Free energy of the Ising antiferromagnet on a three-dimensional net with coordination 6

The infinite net has sites A, B and C in each cell (x,y,z). The bonds are A–A(0,0,1), A–B, A–B(1,0,0), A–C(0,−1,0), A–C(1,−1,0), B–B(1,0,0), B–C, B–C(−1,0,0), C–C(0,0,1) and their translates, where a bare letter means cell 0. Each site has a spin + or −, and δᵢⱼ is 1 for equal spins and 0 otherwise. The Boltzmann weight has a factor (2/3)^δᵢⱼ for each bond. Up to a shift of the energy's zero, that is H = −ΣJσᵢσⱼ with βJ = −0.203. Z sums these weights on a box of N sites with free boundaries. Bound p = lim (ln Z)/N, which is −βf per site.

Bounds are rounded outwards (lower ones down, upper ones up). Gaps and percentages come from the printed numbers.

Label sublattices by y + z mod 2, and give the states +, − independent probabilities (1/3, 2/3) on A₀ and C₀; (2/3, 1/3) on A₁ and C₁; (3/5, 2/5) on B₀; (2/5, 3/5) on B₁. By Gibbs–Bogoliubov, p is at least any state's entropy plus its mean log weight, here 0.6487 + 1.3881 ln(2/3), so p ≥ 0.0858.

Order the sites by z, then y, then x, then letter, and write the weight as a product of one factor W per site, which depends on that site and on a few earlier ones, its shield. Summing over the last site turns its W into a number R(shield), and so on backwards, so each site multiplies Z by between min R and max R. Moving a positive factor from some sites in one W to their translates in another leaves p unchanged, and can make R more even. Each site is numbered 0, and its shield 1, 2, … is the first k of its list, but always includes those before the semicolon, with which it interacts.
A: C(1,−1,0), C(0,−1,0), A(0,0,−1); C(−1,0,0), A(−1,0,0), B(−1,0,0), C(0,0,−1), C(2,−1,0), C(1,0,−1), A(1,0,−1), A(0,1,−1), A(−1,1,−1)
B: A, C(−1,0,0), B(−1,0,0), A(−1,0,0); C(0,0,−1), C(2,−1,0), C(1,0,−1), A(0,1,−1), C(1,−1,0), A(1,0,−1), A(−1,1,−1), A(1,1,−1)
C: B, C(0,0,−1); C(−1,0,0), A(0,1,−1), A, A(−1,1,−1), C(1,0,−1), C(2,−1,0), C(1,−1,0), A(1,0,−1), A(1,1,−1), C(0,1,−1)
Shield states are listed up to reversing all spins.

With nothing moved, only the sites that interact with site 0 matter.
A: W = (2/3)^(δ₀₁ + δ₀₂ + δ₀₃), so R(+++) = 8/27 + 1 = 35/27, R(++−) = R(+−+) = R(+−−) = 4/9 + 2/3 = 10/9.
B: W = (2/3)^(δ₀₁ + δ₀₂ + δ₀₃ + δ₀₄), so R(++++) = 16/81 + 1 = 97/81, R(++−−) = R(+−+−) = R(+−−+) = 2×4/9 = 8/9, and otherwise R = 26/27.
C: W = (2/3)^(δ₀₁ + δ₀₂), so R(++) = 4/9 + 1 = 13/9, R(+−) = 2×2/3 = 4/3.
Hence 10/9 × 8/9 × 4/3 ≤ e^(3p) ≤ 35/27 × 97/81 × 13/9, and 0.091 ≤ p ≤ 0.270.

At k = 2, move factors from 3,4 of B to 0,1 of B and 2,3 of B to 0,1 of C.
A: W = (2/3)^(δ₀₁ + δ₀₂ + δ₀₃), so R(+++) = 8/27 + 1 = 35/27, R(++−) = R(+−+) = R(+−−) = 4/9 + 2/3 = 10/9.
B: W = (2/3)^(δ₀₁ + δ₀₂ + δ₀₃ + δ₀₄) · (9/8)^(δ₀₁ − δ₂₃ − δ₃₄), so R(++++) = 0.1756 + 0.7901 = 0.9657, R(+++−) = R(+−++) = 0.2963 + 0.5926 = 0.8889, R(++−+) = 0.333 + 0.667 = 1.000, R(++−−) = R(+−−+) = 0.4444 + 0.3951 = 0.8395, R(+−+−) = 0.5000 + 0.4444 = 0.9444, R(+−−−) = 0.5926 + 0.2341 = 0.8267.
C: W = (2/3)^(δ₀₁ + δ₀₂) · (9/8)^δ₀₁, so R(++) = 1/2 + 1 = 3/2, R(+−) = 3/4 + 2/3 = 17/12.
Hence, rounding outwards, 10/9 × 0.8267 × 17/12 ≤ e^(3p) ≤ 35/27 × 1.000 × 3/2, and 0.087 ≤ p ≤ 0.222.

At k = 5, move factors from 1,2 of A to 0,3 of C; 2,3 of A to 0,4 of C; 1,4 of B to 0,5 of A; 3,4 of B to 0,1 of B; 2,3 of B to 0,1 of C and 1,2 of C to 0,5 of B.
A: W = (2/3)^(δ₀₁ + δ₀₂ + δ₀₃) · (11/12)^(δ₁₂ + δ₂₃) · (17/16)^δ₀₅, so R(+++++) = R(+++−+) = 0.265 + 0.840 = 1.105, R(++++−) = R(+++−−) = 0.249 + 0.893 = 1.142, R(++−+−) = R(++−−−) = R(+−−++) = R(+−−−+) = 0.4074 + 0.6493 ≈ 1.057, R(+−+++) = R(+−+−+) = 0.472 + 0.667 = 1.139, R(+−++−) = R(+−+−−) = 0.4444 + 0.7083 ≈ 1.153, and otherwise R = 1.044.
B: W = (2/3)^(δ₀₁ + δ₀₂ + δ₀₃ + δ₀₄) · (16/17)^δ₁₄ · (8/7)^(δ₀₁ − δ₃₄) · (11/12)^δ₂₃ · (21/20)^δ₀₅, so R(+++++) = 0.9338, R(++++−) = 0.9631, R(+++−+) = 0.9370, R(+++−−) = 0.9521, R(++−++) = 0.9621, R(++−+−) = 0.9775, R(++−−+) = 0.8556, R(++−−−) = 0.8528, R(+−+++) = 0.8418, R(+−++−) = 0.8553, R(+−+−+) = 0.53333 + 0.44444 ≈ 0.9778, R(+−+−−) = 0.9746, R(+−−++) = 0.8436, R(+−−+−) = 0.4382 + 0.4026 = 0.8408, R(+−−−+) = 0.8793, R(+−−−−) = 0.8606.
C: W = (2/3)^(δ₀₁ + δ₀₂) · (12/11)^(δ₀₁ + δ₀₃ + δ₀₄) · (20/21)^δ₁₂, so R(+++++) = R(++++−) = 0.550 + 0.952 = 1.502, R(+++−+) = R(+++−−) = R(++−++) = R(++−+−) = 0.504 + 1.039 = 1.543, R(++−−+) = R(++−−−) = 0.462 + 1.133 = 1.595, R(+−+++) = R(+−++−) = 0.8655 + 0.6667 ≈ 1.532, and otherwise R = 1.521.
Hence, rounding outwards, 1.043 × 0.8408 × 1.501 ≤ e^(3p) ≤ 1.153 × 0.9778 × 1.596, and 0.091 ≤ p ≤ 0.196.

Next, arbitrary moved factors are optimized for each side separately, the lower one by a local search. The upper bound is then the Markov entropy decomposition, which replaces the entropy per site by that of a site given its shield. Gaps are relative to Δ = p − 0.0849, the gain over uniformly random states, which is 0.0592 at the midpoint of the best bounds.
k | shield states | p ≥ | p ≤ | gap/Δ | time
2 | 14 | 0.092 | 0.218 | 213% | 0.09 s
3 | 16 | 0.092 | 0.197 | 177% | 0.1 s
4 | 24 | 0.093 | 0.190 | 164% | 0.1 s
5 | 48 | 0.114 | 0.175 | 103% | 0.1 s
6 | 96 | 0.130 | 0.159 | 49% | 0.1 s
8 | 384 | 0.134 | 0.154 | 34% | 0.3 s
10 | 1,536 | 0.138 | 0.150 | 20% | 2 s
12 | 6,144 | 0.1409 | 0.1472 | 11% | 28 s

Adding B(−1,0,0) for A, C(2,−1,0) for B and A(−1,1,−1) for C at k = 6 divides the gap by 2.1, while adding C(−1,0,0) for A and A(0,1,−1) for C at k = 4 removes 7.6% of it. The Bethe approximation, 0.1462, is not excluded by the bounds. At k = 8, the upper bound is 0.270 with nothing moved, no better with one-site factors, 0.155 with pairs, no better with triples and 0.154 with four-site factors, as with all factors.

The local distribution that attains the k = 12 upper bound has, uncertified, ⟨δᵢⱼ⟩ = 0.391, against 0.463 in the product state. With the weight (2/3)^(δᵢⱼ) changed to w^(δᵢⱼ), w = 20/33 gives p ≤ 0.0408 and w = 11/15 gives p ≤ 0.2636. As p is convex in ln w, with slope 3⟨δᵢⱼ⟩, chords to p ≥ 0.1409 prove 0.350 ≤ ⟨δᵢⱼ⟩ ≤ 0.430, averaged over bonds. For the entropy s = p − 3⟨δᵢⱼ⟩ ln(2/3) that means 0.56 ≤ s ≤ 0.68, out of ln 2 = 0.693.